Cluster expansion of a lattice gas on the quartz net: how to share the energy among clusters

The infinite quartz net has sites (1,0,0), (0,1,1), (1,1,2), repeated with periods (2,0,0), (0,2,0) and (0,0,3), with metric R² = 2x² + 2xy + 2y² + z². Each site has an occupation n = 0 or 1, and H = Σ V nᵢnⱼ + Σ W nᵢnⱼnₖ − Σ μ nᵢ, counting each pair once, with couplings labelled by symmetry class. W₁ acts on every image of the right triangle (1,0,0), (0,1,1), (1,1,2) (2 per site). W₂ acts on every image of the triangle (1,0,0), (−1,2,0), (0,1,1) (2 per site).

class | R² | example | pairs per site
1 | 3 | (1,0,0) to (0,1,1) | 2

Bound the ground-state energy per site, E₀, for (V₁, W₁, W₂, μ) = (3, −1, 1, 12), (5, 2, −3, 17) and (6, −2, 2, 17).

With spatial averages θ = ⟨n⟩, P = ⟨nᵢnⱼ⟩ and T = ⟨nᵢnⱼnₖ⟩, the energy per site is E = 2V₁P₁ + 2W₁T₁ + 2W₂T₂ − μθ. If a cluster's energy ε averages to E over its symmetry images, then E₀ ≥ min ε. Equal shares divide each coefficient by the number of such terms in the cluster. Optimized shares, from a linear program, move weight between terms that are congruent under the lattice's symmetries. Consistent marginals also allow differences of congruent products that are not in H, which average to zero too. Every bound is checked exactly on all states. The clusters need not be nested, and a site's letter also stands for its value.

sites | cluster | terms in θ, P₁, T₁, T₂ | states up to symmetry
5 | a (1,0,0), b (−1,2,0), c (0,1,1), d (−1,1,2), e (1,1,2) | 5, 4, 2, 2 | 14
6 | a (1,1,−1), b (1,0,0), c (1,2,0), d (0,1,1), e (2,1,1), f (1,1,2) | 6, 6, 4, 2 | 24
8 | a (1,−1,−1), b (−1,1,−1), c (1,−2,0), d (−1,0,0), e (1,0,0), f (−1,2,0), g (0,−1,1), k (0,1,1) | 8, 8, 2, 4 | 84
10 | a (0,1,−2), b (2,1,−2), c (1,1,−1), d (1,0,0), e (1,2,0), f (0,1,1), g (2,1,1), k (1,1,2), l (1,0,3), m (1,2,3) | 10, 10, 8, 4 | 288
12 | a (−1,0,0), b (1,0,0), c (0,−1,1), d (2,−1,1), e (−2,1,1), f (0,1,1), g (−1,−1,2), k (1,−1,2), l (−1,1,2), m (1,1,2), o (−1,0,3), p (1,0,3) | 12, 14, 8, 8 | 1072

The 6-site cluster can be checked by hand. The table below lists its states up to symmetry, with their sums of the terms in θ, P₁, T₁, T₂, and their energies.
For (3, −1, 1, 12), equal shares for (θ, P₁, T₁, T₂) are (−2, 1, −1/2, 1), which gives ε₁ ≥ −13/2. Adding −(1/3)(a + f) + (1/6)(b + c + d + e), which averages to 0, gives ε₁′ ≥ −19/3.
For (5, 2, −3, 17), equal shares are (−17/6, 5/3, 1, −3), which gives ε₂ ≥ −11. Adding (a + f) − (1/2)(b + c + d + e), which averages to 0, gives ε₂′ ≥ −10.
For (6, −2, 2, 17), equal shares are (−17/6, 2, −1, 2), which gives ε₃ ≥ −17/2.

abcdef | sums of its terms | 2ε₁ | 6ε₁′ | 6ε₂ | 6ε₂′ | 6ε₃
000000 | 0, 0, 0, 0 | 0 | 0 | 0 | 0 | 0
000001 | 1, 0, 0, 0 | −4 | −14 | −17 | −11 | −17
000010 | 1, 0, 0, 0 | −4 | −11 | −17 | −20 | −17
000011 | 2, 1, 0, 0 | −6 | −19 | −24 | −21 | −22
000110 | 2, 0, 0, 0 | −8 | −22 | −34 | −40 | −34
000111 | 3, 2, 0, 1 | −6 | −18 | −49 | −49 | −15
001001 | 2, 0, 0, 0 | −8 | −25 | −34 | −31 | −34
001010 | 2, 1, 0, 0 | −6 | −16 | −24 | −30 | −22
001011 | 3, 2, 1, 0 | −9 | −27 | −25 | −25 | −33
001100 | 2, 0, 0, 0 | −8 | −22 | −34 | −40 | −34
001101 | 3, 1, 0, 0 | −10 | −30 | −41 | −41 | −39
001110 | 3, 1, 0, 0 | −10 | −27 | −41 | −50 | −39
001111 | 4, 3, 1, 1 | −9 | −26 | −50 | −53 | −26
011001 | 3, 0, 0, 0 | −12 | −36 | −51 | −51 | −51
011011 | 4, 2, 1, 0 | −13 | −38 | −42 | −45 | −50
011110 | 4, 2, 0, 0 | −12 | −32 | −48 | −60 | −44
011111 | 5, 4, 2, 1 | −12 | −34 | −51 | −57 | −37
100001 | 2, 0, 0, 0 | −8 | −28 | −34 | −22 | −34
100011 | 3, 1, 0, 0 | −10 | −33 | −41 | −32 | −39
100111 | 4, 2, 0, 1 | −10 | −32 | −66 | −60 | −32
101011 | 4, 3, 2, 0 | −12 | −38 | −26 | −20 | −44
101101 | 4, 2, 0, 0 | −12 | −38 | −48 | −42 | −44
101111 | 5, 4, 2, 1 | −12 | −37 | −51 | −48 | −37
111111 | 6, 6, 4, 2 | −12 | −36 | −54 | −54 | −30

For (3, −1, 1, 12), take vacancies only where 5x + y + 12z ≡ 0, 1, 4, 5, 19, 20, 23 mod 24 (36-site cell, space group C222). Its moments (θ, P₁, T₁, T₂) are (25/36, 7/18, 1/4, 1/9), so E₀ ≤ −113/18. The table gives a lowest state of each cluster under equal shares, and its lower bounds. Gaps, in brackets, are relative to the ordering energy (a uniformly random configuration’s energy minus this one’s), −9/2 + 113/18 = 16/9. Consistent marginals gain nothing over optimized shares on these clusters.

sites | lowest state | equal | optimized
5 | 11011 | −48/5 (187%) | −20/3 (22%)
6 | 011011 | −13/2 (13%) | −19/3 (3.1%)
8 | 11100111 | −8 (97%) | −20/3 (22%)
10 | 1101111011 | −42/5 (119%) | −19/3 (3.1%)
12 | 110110111111 | −99/14 (45%) | −44/7 (0.45%)

So −44/7 ≤ E₀ ≤ −113/18. On 5 sites equal shares pick 11011, which, averaged over the cluster's symmetries, gives ⟨c⟩ = 0 but ⟨a⟩ = 1, although these are congruent.

For (5, 2, −3, 17), take vacancies only where x + y ≡ 0 mod 2 (3-site cell, space group C222). Its moments are (2/3, 1/3, 0, 1/3), so E₀ ≤ −10. Gaps, in brackets, are relative to the ordering energy, −25/4 + 10 = 15/4. Consistent marginals gain nothing over optimized shares on these clusters.

sites | lowest state | equal | optimized
5 | 11011 | −68/5 (96%) | −10
6 | 100111 | −11 (27%) | −10
8 | 00111111 | −43/4 (20%) | −10
10 | 1101111011 | −58/5 (43%) | −10
12 | 001111111100 | −211/21 (1.3%) | −10

So E₀ = −10.

For (6, −2, 2, 17), take particles only where z ≡ 0 mod 2 (6-site cell, space group P6₄22). Its moments are (1/2, 0, 0, 0), so E₀ ≤ −17/2. Gaps, in brackets, are relative to the ordering energy, −11/2 + 17/2 = 3. Consistent marginals gain nothing over optimized shares on these clusters. An entry “same” repeats the bound to its left.

sites | lowest state | equal | optimized
5 | 11011 | −68/5 (170%) | −26/3 (5.6%)
6 | 011001 | −17/2 | same
8 | 11100111 | −43/4 (75%) | −26/3 (5.6%)
10 | 1101111011 | −56/5 (90%) | −17/2
12 | 001111100111 | −187/21 (13%) | −17/2

So E₀ = −17/2.

The linear programs for the two largest clusters took 0.1 s on 10 sites and 0.4 s on 12 sites.